The equation of state of the t–J model on a chain with four-rings and four sites per cell

Spin-½ electrons move on an infinite one-dimensional lattice with sites A, B, C and D in each cell, and the operators c are projected so that no site is doubly occupied. Each cell's bonds, with the far end's cell offset in brackets, are of four types:
  α: A–B, B–D
  β: A–C, C–D
  γ: B–B(1)
  δ: D–A(1)
Coordination numbers are 3 for A and D, 4 for B, and 2 for C.

  H = Σ_bonds [−t T_ij + J(S_i·S_j − (1/4) n_i n_j)],

with T_ij = Σ_σ (c†_iσ c_jσ + h.c.), n_i = n_i↑ + n_i↓ and S_i the spin at i. Here t = 1 and J = 1. Let e(n) be the ground-state energy per site at n electrons per site. What do bounds on it prove about the chemical potential, the charge gap at n = 1/2 and phase separation?

Bounds are rounded outwards (lower ones down, upper ones up), and the lines' intercepts down. Percentages come from the printed numbers.

Lower bounds come from Anderson's argument. In a symmetry-averaged state equivalent terms have equal means, so one cell of H − μ Σ n_i has the same mean as any cluster operator h with the same total coefficient for each type of term. That mean is at least the lowest level of h over all particle numbers. The equivalent sites are A ~ D. The coefficients are optimized on the sites B0 C0 D0 A1 B1, and then on B0 A1 B1 C1 D1 A2 B2 C2 D2 B3, there with T_ij and S_i·S_j allowed on further pairs, in 5 s a point. Sites are named by position, so B1 is site B of cell 1. Upper bounds are from matrix-product states of bond dimension up to 56. The gap between the two is given relative to the energy that the upper bound gains over uncorrelated sites, filled at random.

At n = 1/2, with sites numbered from 1 as listed, the coefficients on five sites, at μ = −0.5, round to
  h = −1.48 T_13 − 0.52 T_45 − 2 T_23 − T_15 − T_34 + 1.72 S_1·S_3 + 0.28 S_4·S_5 + 2 S_2·S_3 + S_1·S_5 + S_3·S_4 − 0.41 n_1 n_3 − 0.09 n_4 n_5 − 0.5 n_2 n_3 − 0.25 n_1 n_5 − 0.25 n_3 n_4 + 1.21 n_3 − 0.21 n_4 + 0.41 n_1 + 0.09 n_5 + 0.5 n_2.
With 0, 1, 2, … electrons the lowest levels are about 0.00, −2.13, −3.522, −3.520, −3.42, −2.17. The proved minimum gives e ≥ [−3.5222 − 0.5 × 2]/4 ≥ −1.1306. A separate certificate, not shown, has less rounded coefficients, and its own minimum over all particle numbers gives −1.1304.

The table's other lower bounds, including all those on 10 sites, come from separate certificates that are not shown. Unless stated otherwise, what follows uses the better lower bound in each row. Each certificate holds at every density, as a line of slope μ below e(n).
n | lower bound, 5 sites | lower bound, 10 sites | upper bound | uncorrelated sites | gap | the better bound's line
1/8 | −0.4046 | −0.3893 | −0.3740 | −0.0059 | 4.2% | −0.0345 − 2.839n
1/4 | −0.7414 | −0.6860 | −0.6544 | −0.0234 | 5.0% | −0.2258 − 1.841n
3/8 | −1.0344 | −0.8688 | −0.8434 | −0.0527 | 3.2% | −0.4203 − 1.196n
1/2 | −1.1304 | −0.9910 | −0.9613 | −0.0938 | 3.4% | −0.596 − 0.79n
7/12 | −1.1669 | −1.0325 | −0.9819 | −0.1276 | 5.9% | −0.8785 − 0.264n
5/8 | −1.1806 | −1.0401 | −0.9900 | −0.1465 | 5.9% | −0.9776 − 0.1n
3/4 | −1.1729 | −1.0352 | −0.9964 | −0.2109 | 4.9% | −1.1522 + 0.156n
5/6 | −1.1310 | −1.0146 | −0.9867 | −0.2604 | 3.8% | −1.2646 + 0.3n
7/8 | −1.1087 | −1.0019 | −0.9782 | −0.2871 | 3.4% | −1.2732 + 0.31n
Exactly, e(0) = 0.

Since e is convex, its slopes on either side of n lie between those of any chords to a lower and a higher density. The best chords give:
  n = 1/8: μ ≥ (−0.3893 − 0)/0.125 ≥ −3.12 and μ ≤ (−0.6544 + 0.3893)/0.125 ≤ −2.12
  n = 1/4: μ ≥ (−0.6860 + 0.3740)/0.125 ≥ −2.50 and μ ≤ (−0.8434 + 0.6860)/0.125 ≤ −1.25
  n = 3/8: μ ≥ (−0.8688 + 0.6544)/0.125 ≥ −1.72 and μ ≤ (−0.9613 + 0.8688)/0.125 ≤ −0.74
  n = 1/2: μ ≥ (−0.9910 + 0.8434)/0.125 ≥ −1.19 and μ ≤ (−0.9964 + 0.9910)/0.25 ≤ −0.02
  n = 7/12: μ ≥ (−1.0325 + 0.9613)/(1/12) ≥ −0.86 and μ ≤ (−0.9867 + 1.0325)/0.25 ≤ 0.19
  n = 5/8: μ ≥ (−1.0401 + 0.9613)/0.125 ≥ −0.64 and μ ≤ (−0.9782 + 1.0401)/0.25 ≤ 0.25
  n = 3/4: μ ≥ (−1.0352 + 0.9613)/0.25 ≥ −0.30 and μ ≤ (−0.9782 + 1.0352)/0.125 ≤ 0.46
  n = 5/6: μ ≥ (−1.0146 + 0.9900)/(5/24) ≥ −0.12 and μ ≤ (−0.9782 + 1.0146)/(1/24) ≤ 0.88
  n = 7/8: μ ≥ (−1.0019 + 0.9964)/0.125 ≥ −0.05
The charge gap at n = 1/2, the jump of the slope, is at most −0.02 + 1.19 = 1.17. Chords cannot show that it is positive.

If two densities coexist, e is linear between them. That rules out these pairs, and any that enclose them:
  0 and 1/4: mixed with weights 1/2 and 1/2, they have energy at least −0.3430, but e(1/8) ≤ −0.3740;
  1/8 and 3/8: mixed with weights 1/2 and 1/2, they have energy at least −0.6291, but e(1/4) ≤ −0.6544;
  1/4 and 1/2: mixed with weights 1/2 and 1/2, they have energy at least −0.8385, but e(3/8) ≤ −0.8434;
  3/8 and 5/8: mixed with weights 1/2 and 1/2, they have energy at least −0.9545, but e(1/2) ≤ −0.9613.

At a given μ the density minimizes e − μn. A line a + sn and a trial value Φ of e − μn then require a + (s − μ)n ≤ Φ.
  At μ = −2.2 the state with n = 1/4 reaches −0.1044, so n ≥ (−0.1044 + 0.0345)/(−2.839 + 2.2) ≥ 0.10 and n ≤ (−0.1044 + 0.4203)/(−1.196 + 2.2) ≤ 0.32.
  At μ = −1.6 the state with n = 1/4 reaches −0.2544, so n ≥ (−0.2544 + 0.0345)/(−2.839 + 1.6) ≥ 0.17 and n ≤ (−0.2544 + 0.4203)/(−1.196 + 1.6) ≤ 0.42.
  At μ = −0.9 the state with n = 1/2 reaches −0.5113, so n ≥ (−0.5113 + 0.4203)/(−1.196 + 0.9) ≥ 0.30 and n ≤ (−0.5113 + 0.8785)/(−0.264 + 0.9) ≤ 0.58.
  At μ = −0.3 the state with n = 1/2 reaches −0.8113, so n ≥ (−0.8113 + 0.5960)/(−0.79 + 0.3) ≥ 0.43 and n ≤ (−0.8113 + 1.1522)/(0.156 + 0.3) ≤ 0.75.